Ground-state bootstrap of a star of quartic oscillators

On the whole of ℝ⁴, with ħ = 1, H = ½(p_x² + p_y² + p_z² + p_w²) + V and
  V = (x² + y² + z² + w²) + 0.25(x⁴ + y⁴ + z⁴ + w⁴) + 0.25[(x − w)⁴ + (x − y)⁴ + (x − z)⁴].
Bound the ground energy E₀ on both sides.

Bounds, including derived ones, are rounded outwards (lower ones down, upper ones up). Widths and growth factors come from the printed numbers, and keep two significant digits.

Expanded, V = x⁴ − x³y − x³z − x³w + 1.5x²y² + 1.5x²z² + 1.5x²w² − xy³ − xz³ − xw³ + 0.5y⁴ + 0.5z⁴ + 0.5w⁴ + x² + y² + z² + w². The ground state is invariant under (x, y, z, w) → (−x, −y, −z, −w), (z, w) → (w, z) and (y, z) → (z, y). The partial derivatives of V are
  V_x = 4x³ − 3x²y − 3x²z − 3x²w + 3xy² + 3xz² + 3xw² − y³ − z³ − w³ + 2x
  V_y = −x³ + 3x²y − 3xy² + 2y³ + 2y
  V_z = −x³ + 3x²z − 3xz² + 2z³ + 2z
  V_w = −x³ + 3x²w − 3xw² + 2w³ + 2w
Stationarity, ⟨[H, O]⟩ = 0, gives
  O = xp_x: ⟨p_x²⟩ = 4⟨x⁴⟩ − 3⟨x³y⟩ − 3⟨x³z⟩ − 3⟨x³w⟩ + 3⟨x²y²⟩ + 3⟨x²z²⟩ + 3⟨x²w²⟩ − ⟨xy³⟩ − ⟨xz³⟩ − ⟨xw³⟩ + 2⟨x²⟩
  O = yp_y: ⟨p_y²⟩ = −⟨x³y⟩ + 3⟨x²y²⟩ − 3⟨xy³⟩ + 2⟨y⁴⟩ + 2⟨y²⟩
  O = xp_y − yp_x: −⟨x⁴⟩ − ⟨x³y⟩ + 3⟨x²yz⟩ + 3⟨x²yw⟩ − ⟨xy³⟩ − 3⟨xyz²⟩ − 3⟨xyw²⟩ + ⟨y⁴⟩ + ⟨yz³⟩ + ⟨yw³⟩ = 0
  O = xp_z − zp_x: −⟨x⁴⟩ − ⟨x³z⟩ + 3⟨x²yz⟩ + 3⟨x²zw⟩ − 3⟨xy²z⟩ − ⟨xz³⟩ − 3⟨xzw²⟩ + ⟨y³z⟩ + ⟨z⁴⟩ + ⟨zw³⟩ = 0
  O = xp_w − wp_x: −⟨x⁴⟩ − ⟨x³w⟩ + 3⟨x²yw⟩ + 3⟨x²zw⟩ − 3⟨xy²w⟩ − 3⟨xz²w⟩ − ⟨xw³⟩ + ⟨y³w⟩ + ⟨z³w⟩ + ⟨w⁴⟩ = 0
So E₀ = ⟨ε⟩, with ε = 3x⁴ − 3x³y − 3x³z − 3x³w + 4.5x²y² + 4.5x²z² + 4.5x²w² − 3xy³ − 3xz³ − 3xw³ + 1.5y⁴ + 1.5z⁴ + 1.5w⁴ + 2x² + 2y² + 2z² + 2w².

Every state has ⟨O†O⟩ ≥ 0, and the ground state also has ⟨O†[H, O]⟩ ≥ 0, as O cannot lower its energy. For O = ∂_x + W, with a polynomial W, these are ⟨P⟩ ≥ 0 and ⟨N⟩ ≥ 0, where
  P = xV_x + W² − W_x, N = ½V_xx − 2WV_x + 0.5|∇W|², and likewise in the other variables.

From below:
  O = ∂_x + 1.9x − 0.1y − 0.1z − 0.1w: P₁ = 4x⁴ − 3x³y − 3x³z − 3x³w + 3x²y² + 3x²z² + 3x²w² − xy³ − xz³ − xw³ + 5.61x² − 0.38xy − 0.38xz − 0.38xw + 0.01y² + 0.02yz + 0.02yw + 0.01z² + 0.02zw + 0.01w² − 1.9
  O = ∂_y − 0.1x + 1.6y: P₂ = −x³y + 3x²y² − 3xy³ + 2y⁴ + 0.01x² − 0.32xy + 4.56y² − 1.6
  O = ∂_z − 0.1x + 1.6z: P₃ = −x³z + 3x²z² − 3xz³ + 2z⁴ + 0.01x² − 0.32xz + 4.56z² − 1.6
  O = ∂_w − 0.1x + 1.6w: P₄ = −x³w + 3x²w² − 3xw³ + 2w⁴ + 0.01x² − 0.32xw + 4.56w² − 1.6
  ε − 0.5P₁ − 0.5P₂ − 0.5P₃ − 0.5P₄ = x⁴ − x³y − x³z − x³w + 1.5x²y² + 1.5x²z² + 1.5x²w² − xy³ − xz³ − xw³ + 0.5y⁴ + 0.5z⁴ + 0.5w⁴ − 0.82x² + 0.35xy + 0.35xz + 0.35xw − 0.285y² − 0.01yz − 0.01yw − 0.285z² − 0.01zw − 0.285w² + 3.35
This is 3.14 plus a sum of squares, whose exact Gram matrix has size 11.
Hence E₀ ≥ 3.14.

From above:
  O = ∂_x + 2.9x − 0.2y − 0.2z − 0.2w: N₅ = −23.2x⁴ + 19x³y + 19x³z + 19x³w − 18.6x²y² − 2.4x²yz − 2.4x²yw − 18.6x²z² − 2.4x²zw − 18.6x²w² + 7xy³ + 1.2xy²z + 1.2xy²w + 1.2xyz² + 1.2xyw² + 7xz³ + 1.2xz²w + 1.2xzw² + 7xw³ − 0.4y⁴ − 0.4y³z − 0.4y³w − 0.4yz³ − 0.4yw³ − 0.4z⁴ − 0.4z³w − 0.4zw³ − 0.4w⁴ − 5.6x² − 2.2xy − 2.2xz − 2.2xw + 1.5y² + 1.5z² + 1.5w² + 5.265
  O = ∂_y − 0.2x + 2.2y: N₆ = −0.4x⁴ + 5.6x³y − 14.4x²y² + 14xy³ − 8.8y⁴ + 1.5x² − 2.2xy − 5.8y² + 3.44
  O = ∂_z − 0.2x + 2.2z: N₇ = −0.4x⁴ + 5.6x³z − 14.4x²z² + 14xz³ − 8.8z⁴ + 1.5x² − 2.2xz − 5.8z² + 3.44
  O = ∂_w − 0.2x + 2.2w: N₈ = −0.4x⁴ + 5.6x³w − 14.4x²w² + 14xw³ − 8.8w⁴ + 1.5x² − 2.2xw − 5.8w² + 3.44
  −ε − 0.21N₅ − 0.26N₆ − 0.26N₇ − 0.26N₈ = 2.184x⁴ − 2.446x³y − 2.446x³z − 2.446x³w + 3.15x²y² + 0.504x²yz + 0.504x²yw + 3.15x²z² + 0.504x²zw + 3.15x²w² − 2.11xy³ − 0.252xy²z − 0.252xy²w − 0.252xyz² − 0.252xyw² − 2.11xz³ − 0.252xz²w − 0.252xzw² − 2.11xw³ + 0.872y⁴ + 0.084y³z + 0.084y³w + 0.084yz³ + 0.084yw³ + 0.872z⁴ + 0.084z³w + 0.084zw³ + 0.872w⁴ − 1.994x² + 1.034xy + 1.034xz + 1.034xw − 0.807y² − 0.807z² − 0.807w² − 3.78885
This is −4.42 plus a sum of squares, whose exact Gram matrix has size 11.
Hence E₀ ≤ 4.42.

Give weight 1 to x, y, z and w and weight 2 to each momentum. Both conditions, for all O up to a total weight, and stationarity, for products of two such O, form a semidefinite program in the moments. Its least and greatest ⟨H⟩ bound E₀, and its duals are checked exactly. The width between the bounds is relative to the zero-point energy, E₀ − min V ≈ 3.63.

constraints | free moments | lower | upper | width | seconds
⟨V⟩ with position moments only | 15 | 0 | none | — | 0.04
weight 2, without ⟨O†[H, O]⟩ ≥ 0 | 14 | 3.25 | none | — | 0.05
weight 2 (19 operators) | 14 | 3.25 | 4.23 | 0.27 | 0.08
weight 3 (55 operators) | 42 | 3.6269 | 3.653 | 0.0072 | 0.5
weight 4 (140 operators) | 101 | 3.6285163 | 3.62869 | 4.8×10⁻⁵ | 5

Trial states give E₀ ≤ 3.691 (Hartree product) and E₀ ≤ 3.6285216 (15 oscillator states a variable). The bootstrap's upper bound passes the first at weight 3.

With constraints left out at weight 3, each bound's distance from the opposite end of the best interval, [3.6285163, 3.6285216], grows by the factor in brackets:

restriction | lower | upper
momenta appear in no product | 3.6225 (×3.7) | 4.11 (×20)
no O above weight 2 mixes variables | 3.538 (×56) | 3.80 (×7.0)
no O above weight 2 mixes three variables | 3.6268 (×1.1) | 3.653 (×1.0)
⟨O†O⟩ only without momenta | 2.04 (×980) | 4.14 (×21)
⟨O†[H, O]⟩ ≥ 0 only to weight 2, stationarity kept | 3.25 (×230) | 4.23 (×25)

The same constraints bound other means. The further columns are uncertified.

mean of | certified at weight 3 | a loose optimum at weight 2, without ⟨O†[H, O]⟩ ≥ 0 | Hartree product state
x² | [0.2128, 0.2167] | 0.2491 | 0.20
y² | [0.2569, 0.2605] | 0.30 | 0.25
xy | [0.0289, 0.0310] | 0.022 | 0 within 10⁻⁴
zw | [0.0058, 0.0077] | 0.0036 | 0 within 10⁻⁴
x⁴ | [0.1332, 0.1403] | 0.1946 | 0.11
p_x² | [1.221, 1.237] | 1.02 | 1.28

The loose optimum has ⟨x⁴⟩/⟨x²⟩² = 3.14, while the true ratio is in [2.83, 3.10]. The covariance of x and y is in [0.0289, 0.0310], so they are correlated. The variance of y is at least 0.256, so the dipole sum rule makes its polarizability at least 4 × 0.256² ≥ 0.262.